Choosing moments to bound the energy of a sawtooth ring of 7 triangles in the Hubbard model

The 14 sites have one orbital each, and the 21 bonds are 1–2–…–7, 1–7, 1–8, 1–9, 2–8, 2–10, 3–10, 3–11, 4–11, 4–12, 5–12, 5–13, 6–13, 6–14, 7–9 and 7–14. The Hamiltonian is H = −Σ tᵢⱼhᵢⱼ + U Σ nᵢ↑nᵢ↓, where hᵢⱼ = Σσ (c†ᵢσ cⱼσ + h.c.) hops along a bond. The hopping tᵢⱼ is −1.5 on 1–2, 1–7, 2–3, 3–4, 4–5, 5–6 and 6–7, and −1 on the other bonds, with U = 8.

E₀ is the lowest energy of this finite lattice model with 12 electrons. Which of nine families of constraints raise a lower bound on it most cheaply?

Bounds are rounded outwards (lower ones down, upper ones up, after a tiny safety margin that can shift even round values), and in the table of candidates, shares between 1.5% and 2% are rounded down. Unless stated otherwise, gaps and percentages come from the printed numbers.

The one-electron levels are −2.774 (twice), −1.625 (twice), −1.095 (twice), −1, 0.071 (twice), 0.957 (twice), 2.965 (twice) and 4, so 12 free electrons close a shell below a gap of 0.095, at a total of −21.98. With the interaction, the best determinant found, which breaks spin symmetry with |n↑ − n↓| up to 0.95, gives E₀ ≤ −9.245, and a matrix-product state of bond dimension 200 gives E₀ ≤ −11.547. Their difference, 2.302, serves as the correlation energy.

A ground state makes the matrix ⟨A†B⟩ positive semidefinite for A, B in any list of operators, and has ⟨A†(Σnᵢ − 12)⟩ = 0, so the least ⟨H⟩ under these conditions is a lower bound. The first list has 1, cᵢσ, nᵢ, nᵢ↑nᵢ↓, cᵢ↑cᵢ↓, the spins Sᵢ and their adjoints. Averaging over spin rotations and the 14 permutations of the sites that preserve H leaves 68 unknown moments, and the bound is −21.874. No state has the optimal moments found. They make site 1 empty, single and double with probabilities p₀ = 0.000, p₁ = 1.000 and p₂ = 0.000, for which Cauchy–Schwarz limits √(⟨h₁₂⟩² + ⟨h₁₇⟩² + ⟨h₁₈⟩² + ⟨h₁₉⟩²) to √(8p₁)(√p₀ + √p₂) = 0.00, yet they have √(0.969² + 0.969² + 0.835² + 0.835²) = 1.81.

At site 1 the equations of motion are
  [c₁↑, H] = 1.5c₂↑ + 1.5c₇↑ + c₈↑ + c₉↑ + 8n₁↓c₁↑,
  [n₁↓c₁↑, H] = 8n₁↓c₁↑ + 1.5(n₁↓c₂↑ − S⁻₁c₂↓ + c†₂↓c₁↑c₁↓) + 1.5(n₁↓c₇↑ − S⁻₁c₇↓ + c†₇↓c₁↑c₁↓) + (n₁↓c₈↑ − S⁻₁c₈↓ + c†₈↓c₁↑c₁↓) + (n₁↓c₉↑ − S⁻₁c₉↓ + c†₉↓c₁↑c₁↓).
They suggest some of these nine candidates, each taken together with adjoints, spin-rotated images and i ↔ j:
- Hubbard operators: nᵢ↓cᵢ↑ on the 14 sites
- bond hops: c†ᵢσ cⱼσ′ on the 21 bonds
- spin-dressed electrons: Sᶻᵢcⱼ↑ + S⁻ᵢcⱼ↓ on the 21 bonds
- charge-dressed electrons: nᵢcⱼ↑ on the 21 bonds
- pair-dressed holes: c†ⱼ↓cᵢ↑cᵢ↓ on the 21 bonds
- spin twists: Sᵢ×Sⱼ on the 21 bonds
- distant pair dressings: c†ₖ↓cᵢ↑cᵢ↓ on the 28 pairs i, k two bonds apart
- two-site density matrices: ρ ⪰ 0 on the 21 bonds
- stationarity conditions: ⟨[H, A†B]⟩ = 0, true of any eigenstate, for A and B of the form cᵢ↑ or nᵢ↓cᵢ↑

Each round tries every candidate left. The table gives the share of the remaining gap that it closes, and in brackets the moments that it adds. Of those that close at least 2% and a third of the round's largest share, the best per added moment is kept. A row ends when its family is kept. We stop after six rounds. Figures for sets whose bounds aren't printed use unrounded values.

candidate | round 1 | round 2 | round 3 | round 4 | round 5 | round 6
Hubbard operators | 68% (24) | 66% (19)
bond hops | 67% (131) | 57% (128) | 6% (128) | 1.5% (117) | 0.1% (108) | 0% (103)
spin-dressed electrons | 0% (109) | 22% (104) | 46% (137)
charge-dressed electrons | 30% (108) | 12% (103) | 7% (136) | 11% (227)
pair-dressed holes | 25% (105) | 3% (102) | 1% (138) | 6% (229) | 7% (320)
spin twists | 0% (20) | 5% (20) | 1% (20) | <0.1% (20) | 0% (20) | 0% (20)
distant pair dressings | 2% (165) | 1.9% (165) | 0.2% (209) | 1.5% (343) | 2% (480) | 5% (577)
two-site density matrices | 27% (5)
stationarity conditions | 0% (22) | 1% (21) | 1% (18) | 0.2% (18) | 1% (18) | 3% (0)

round | added | moments | largest block | seconds for the kept set | E₀ ≥ | gap/correlation energy
1 | two-site density matrices | 73 | 16 | 0.09 | −19.057 | 326%
2 | Hubbard operators | 92 | 16 | 0.09 | −14.084 | 110%
3 | spin-dressed electrons | 229 | 37 | 0.2 | −12.924 | 60%
4 | charge-dressed electrons | 456 | 58 | 1.4 | −12.767 | 53%
5 | pair-dressed holes | 776 | 79 | 3.1 | −12.685 | 49%
6 | stationarity conditions | 776 | 79 | 3.6 | −12.652 | 48%

The spin-dressed electrons work together with the two-site density matrices: they raise the bound by under 0.001 in round 1, but by 1.672 in round 2. Once the Hubbard operators are in, the gain from bond hops falls from 4.289 to 0.141. Leaving one family out of the final set multiplies its gap by 1.00 (two-site density matrices), 2.5 (Hubbard operators), 1.80 (spin-dressed electrons), 1.16 (charge-dressed electrons), 1.10 (pair-dressed holes) and 1.03 (stationarity conditions).

Here are some uncertified moments of the optima found, beside the symmetry-averaged trial state's. Some spin correlations are left out.

moment | round 1 | round 2 | round 6 | trial state
⟨n₁⟩ | 0.896 | 0.825 | 0.826 | 0.823
⟨n₈⟩ | 0.818 | 0.889 | 0.888 | 0.892
⟨n₁↑n₁↓⟩ | 0.033 | 0.046 | 0.056 | 0.056
⟨n₈↑n₈↓⟩ | 0.007 | 0.014 | 0.008 | 0.008
⟨h₁₂⟩ | −0.992 | −0.831 | −0.836 | −0.813
⟨h₁₈⟩ | −0.779 | −0.625 | −0.532 | −0.472
⟨S₁·S₂⟩ | – | – | −0.163 | −0.169
⟨S₁·S₈⟩ | – | – | −0.073 | −0.034

The mean occupations per one-electron orbital, each rounded on its own, are:

level | round 1 | round 2 | round 6 | trial state
−2.774 | 1.998 | 1.740 | 1.775 | 1.744
−1.625 | 1.932 | 1.447 | 1.363 | 1.263
−1.095 | 1.964 | 1.322 | 1.194 | 1.077
−1.000 | 0.000 | 1.268 | 1.235 | 1.202
0.071 | 0.002 | 0.556 | 0.577 | 0.762
0.957 | 0.068 | 0.216 | 0.281 | 0.335
2.965 | 0.036 | 0.061 | 0.134 | 0.146
4.000 | 0.000 | 0.049 | 0.119 | 0.143

With the multipliers checked in interval arithmetic, the families kept give −12.652 ≤ E₀ ≤ −11.547. For other values of U, here is the bracket with the first list and Hubbard operators, and the share of it that one more family closes.

U | −8 | −2 | 1 | 2 | 4 | 16
E₀ ≤ | −55.864 | −28.438 | −19.408 | −17.360 | −14.408 | −9.488
E₀ ≥ | −58.230 | −29.399 | −20.007 | −18.501 | −16.472 | −13.647
bond hops | 5% | 4% | 5% | 7% | 11% | 14%
spin-dressed electrons | 15% | 33% | 45% | 45% | 46% | 62%
charge-dressed electrons | 48% | 40% | 23% | 17% | 15% | 34%
pair-dressed holes | 24% | 11% | 6% | 4% | 4% | 1%
spin twists | 0% | 0% | 0% | 0% | 0% | 0%
distant pair dressings | 2% | 4% | 4% | 1% | 1% | 1%
two-site density matrices | 1% | 0% | 1% | <0.1% | 3% | 43%
stationarity conditions | 2% | 0.3% | 0.1% | 0.2% | 3% | 2%